The saturation field of a Heisenberg magnet on a strip of three triangles

Site i has spin sᵢ and spin vector Sᵢ (ħ = 1). When −BΣᵢ Sᵢᶻ is added, the fully polarized state is a ground state exactly when B ≥ B*. Enclose B* for
  (a) H = S₁·S₂ + S₁·S₃ + S₂·S₃ + S₂·S₄ + S₃·S₄ + S₃·S₅ + S₄·S₅, with spin 3/2 on sites 1 and 5; 1/2 on sites 2, 3 and 4
  (b) H = S₁·S₂ + S₁·S₃ + S₂·S₃ + S₂·S₄ + S₃·S₄ + S₃·S₅ + S₄·S₅, with spin 1/2 on sites 1, 3 and 5; 5/2 on sites 2 and 4
  (c) H = 2S₁·S₂ + S₁·S₃ + 2S₂·S₃ + 2S₂·S₄ + 2S₃·S₄ + S₃·S₅ + 2S₄·S₅, with all spins 1/2

Bounds are rounded outwards (lower ones down, upper ones up). Percentages come from the rounded numbers as printed.

(a) Put nᵢ = sᵢ − Sᵢᶻ ≥ 0 and let J be the couplings. Counted from the polarized state, the energy is Σ Jnᵢnⱼ + Σ (B − Σⱼ Jsⱼ)nᵢ plus the transverse exchange. With |A|² = A†A, that exchange is the cross part of W/2, where
  W = (1/21)|7S₁⁺ + 3S₂⁺ + 3S₃⁺|² + (1/21)|3S₃⁺ + 3S₄⁺ + 7S₅⁺|² + (1/7)|4S₂⁺ + S₃⁺ + 4S₄⁺|² + (9/7)|S₂⁺ − S₄⁺|².
The rest of W is Σ κᵢSᵢ⁻Sᵢ⁺, and Sᵢ⁻Sᵢ⁺ = nᵢ(2sᵢ + 1 − nᵢ) ≤ 2sᵢnᵢ. Both W and Σ Jnᵢnⱼ are nonnegative and can be dropped. So no number of flips lowers the energy once B ≥ Σⱼ Jsⱼ + κᵢsᵢ at every site:
site | Σⱼ Jsⱼ | κᵢ | field
1 | 1 | 7/3 | 9/2
2 | 5/2 | 3/7 + 16/7 + 9/7 = 4 | 9/2
3 | 4 | 3/7 + 3/7 + 1/7 = 1 | 9/2
4 | 5/2 | 3/7 + 16/7 + 9/7 = 4 | 9/2
5 | 1 | 7/3 | 9/2
So B* ≤ 9/2.

One magnon, made by Σ uᵢSᵢ⁻, lowers the energy if B < Σ Jsᵢsⱼ(uᵢ − uⱼ)²/Σ sᵢuᵢ². With u = (−1, −1, 7, −1, −1),
  B* ≥ [2·8²]/[4·1² + (1/2)·7²] = 256/57 ≥ 4.4912.

Hence 4.4912 ≤ B* ≤ 4.5, a gap of 0.20% of the lower bound. Numerically (uncertified) B* ≈ 4.50000, so the lower bound has all of the slack.

(b) Now
  W = (1/7)|7S₁⁺ + S₂⁺ + S₃⁺|² + (1/7)|S₃⁺ + S₄⁺ + 7S₅⁺|² + (1/35)|6S₂⁺ + 5S₃⁺ + 6S₄⁺|² + (1/35)|S₂⁺ − S₄⁺|².
It is enough that B reach these fields:
site | Σⱼ Jsⱼ | κᵢ | field
1 | 3 | 7 | 13/2
2 | 7/2 | 1/7 + 36/35 + 1/35 = 6/5 | 13/2
3 | 6 | 1/7 + 1/7 + 5/7 = 1 | 13/2
4 | 7/2 | 1/7 + 36/35 + 1/35 = 6/5 | 13/2
5 | 3 | 7 | 13/2
So B* ≤ 13/2.

With u = (−1, 0, 6, −1, 0),
  B* ≥ [(35/4)·1² + (3/2)·7² + (3/2)·6²]/[3·1² + (1/2)·6²] = 545/84 ≥ 6.4880.

Hence 6.4880 ≤ B* ≤ 6.5, a gap of 0.18% of the lower bound. Numerically B* ≈ 6.5000, so the lower bound has all of the slack.

(c) Now
  W = (1/6)|6S₁⁺ + 2S₂⁺ + S₃⁺|² + (1/6)|S₃⁺ + 2S₄⁺ + 6S₅⁺|² + (1/21)|7S₂⁺ + 5S₃⁺ + 6S₄⁺|² + (1/273)|5S₃⁺ + 13S₄⁺|² + (18/13)|S₃⁺|².
It is enough that B reach these fields:
site | Σⱼ Jsⱼ | κᵢ | field
1 | 3/2 | 6 | 9/2
2 | 3 | 2/3 + 7/3 = 3 | 9/2
3 | 3 | 1/6 + 1/6 + 25/21 + 25/273 + 18/13 = 3 | 9/2
4 | 3 | 2/3 + 12/7 + 13/21 = 3 | 9/2
5 | 3/2 | 6 | 9/2
So B* ≤ 9/2.

With u = (−1, 3, 0, −3, 1),
  B* ≥ [4² + (1/2)·1² + 3² + (1/2)·6²]/[1² + 3²] = 4.35.

Hence 4.35 ≤ B* ≤ 4.5, a gap of 3.4% of the lower bound. Numerically B* ≈ 4.3508, so the upper bound has over 99% of the slack.